Spectral gap of a quantum graph with 13 vertices and 13 wires

The wires are CF, CL, GI, HJ of length 1; BC, EH, HM, JK of length 2; GJ of length 3; AB, BD, BE, EG of length 4. The Hamiltonian is −d²/dx², with ψ continuous and outgoing slopes that add up to zero at each vertex, so λ₁ = 0. Bound the gap λ₂. How far does it rise when two vertices are merged?

Bounds are rounded outwards (lower ones down, upper ones up). Percentages and ratios come from the printed bounds.

Cutting AB, BC, BD, BE, CF, CL, GI, HM or JK disconnects the graph, so rearrangement compares it only with an interval of the same length 31 (Nicaise): λ₂ ≥ π²/961 ≥ 0.0102.

From above, take ψ linear on each wire, with A = 10, B = 8, C = 10, D = 10, E = −5, F = 10, G = −9, H = −8, I = −9, J = −9, K = −9, L = 10, M = −8.

wire | ℓ | ∫ψ′² | ∫ψ | ∫ψ²
AB | 4 | 1 | 36 | 976/3
BC | 2 | 2 | 18 | 488/3
BD | 4 | 1 | 36 | 976/3
BE | 4 | 169/4 | 6 | 196/3
CF | 1 | 0 | 10 | 100
CL | 1 | 0 | 10 | 100
EG | 4 | 4 | −28 | 604/3
EH | 2 | 9/2 | −13 | 86
GI | 1 | 0 | −9 | 81
GJ | 3 | 0 | −27 | 243
HJ | 1 | 1 | −17/2 | 217/3
HM | 2 | 0 | −16 | 128
JK | 2 | 0 | −18 | 162
all | 31 | 223/4 | −7/2 | 6157/3

With its mean removed, λ₂ ≤ (223/4)/(6157/3 − (−7/2)²/31) = 20739/763321 ≤ 0.02717.

On all such functions, ∫ψ′² − 0.024∫ψ² has the diagonal (0.218, 1.138, 2.468, 0.218, 0.92, 0.992, 1.519, 1.96, 0.992, 1.785, 0.484, 0.992, 0.484) and the off-diagonals −1.004 for ℓ = 1, −0.508 for ℓ = 2, −0.3453 for ℓ = 3 and −0.266 for ℓ = 4. Of its pivots 0.218, 0.813, 2.15, 0.118, 0.736, 0.445, 1.42, 1.56, 0.268, 0.568, 0.029, −3.22, 0.078, one is negative, so these functions' gap exceeds 0.024. The rest of a general ψ vanishes at the vertices, adds its energy without a cross term, and costs at least π²/16. By Cauchy–Schwarz, 1/λ₂ ≤ 1/0.024 + 16/π², so λ₂ ≥ 0.02310. Dividing the wires into equal elements, the same two arguments give:

length | nodes | lower | upper | width/upper | time
1 | 31 | 0.026398 | 0.026470 | 0.27% | 3 ms
1/2 | 62 | 0.026408 | 0.026426 | 0.068% | 4 ms
1/4 | 124 | 0.0264106 | 0.0264151 | 0.017% | 10 ms
1/8 | 248 | 0.0264111 | 0.0264124 | 0.0049% | 40 ms

On a wire of length ℓ, a solution of energy k² is fixed by its end values, which allows an exact count. The number of levels below k² is Σ⌊kℓ/π⌋ plus the number of negative Gaussian pivots of the vertex matrix with diagonal Σ cot kℓ and off-diagonals −1/sin kℓ.

Here every kℓ is below π, so only the pivots count.

k | pivots, A to M | count
0.16251 | 1.32, 4.84, 13.1, 0.664, 4.31, 2.58, 8.61, 9.36, 1.57, 2.86, −0.467, 12.8, 0.00035 | 1
0.16252 | 1.32, 4.84, 13.1, 0.664, 4.31, 2.58, 8.61, 9.35, 1.57, 2.85, −0.468, 12.8, −0.00025 | 2

The count alone gives 0.0264095 ≤ λ₂ ≤ 0.0264128, and its lower bound is 2.6 times the first one. The elements' best lower and upper bounds are sharper, so in all 0.0264111 ≤ λ₂ ≤ 0.0264124.

Merging is one constraint, so the new gap lies between λ₂ and λ₃. The same count gives λ₃ ≤ 0.1543, and is repeated for eight of the 78 pairs, starting where the trial ψ differs most.

merged | trial ψ at its vertices | new λ₂ ≥ | new λ₂ ≤ | change of midpoint
A with G | 10, −9 | 0.057160 | 0.057161 | +116%
D with K | 10, −9 | 0.053132 | 0.053133 | +101%
C with H | 10, −8 | 0.071551 | 0.071552 | +171%
B with K | 8, −9 | 0.070512 | 0.070513 | +167%
E with J | −5, −9 | 0.030688 | 0.030690 | +16%
H with I | −8, −9 | 0.026522 | 0.026523 | +0.42%
C with F | 10, 10 | 0.026419 | 0.026420 | +0.03%
J with K | −9, −9 | 0.026466 | 0.026467 | +0.21%

Among these, the largest rise is 171%, for C with H.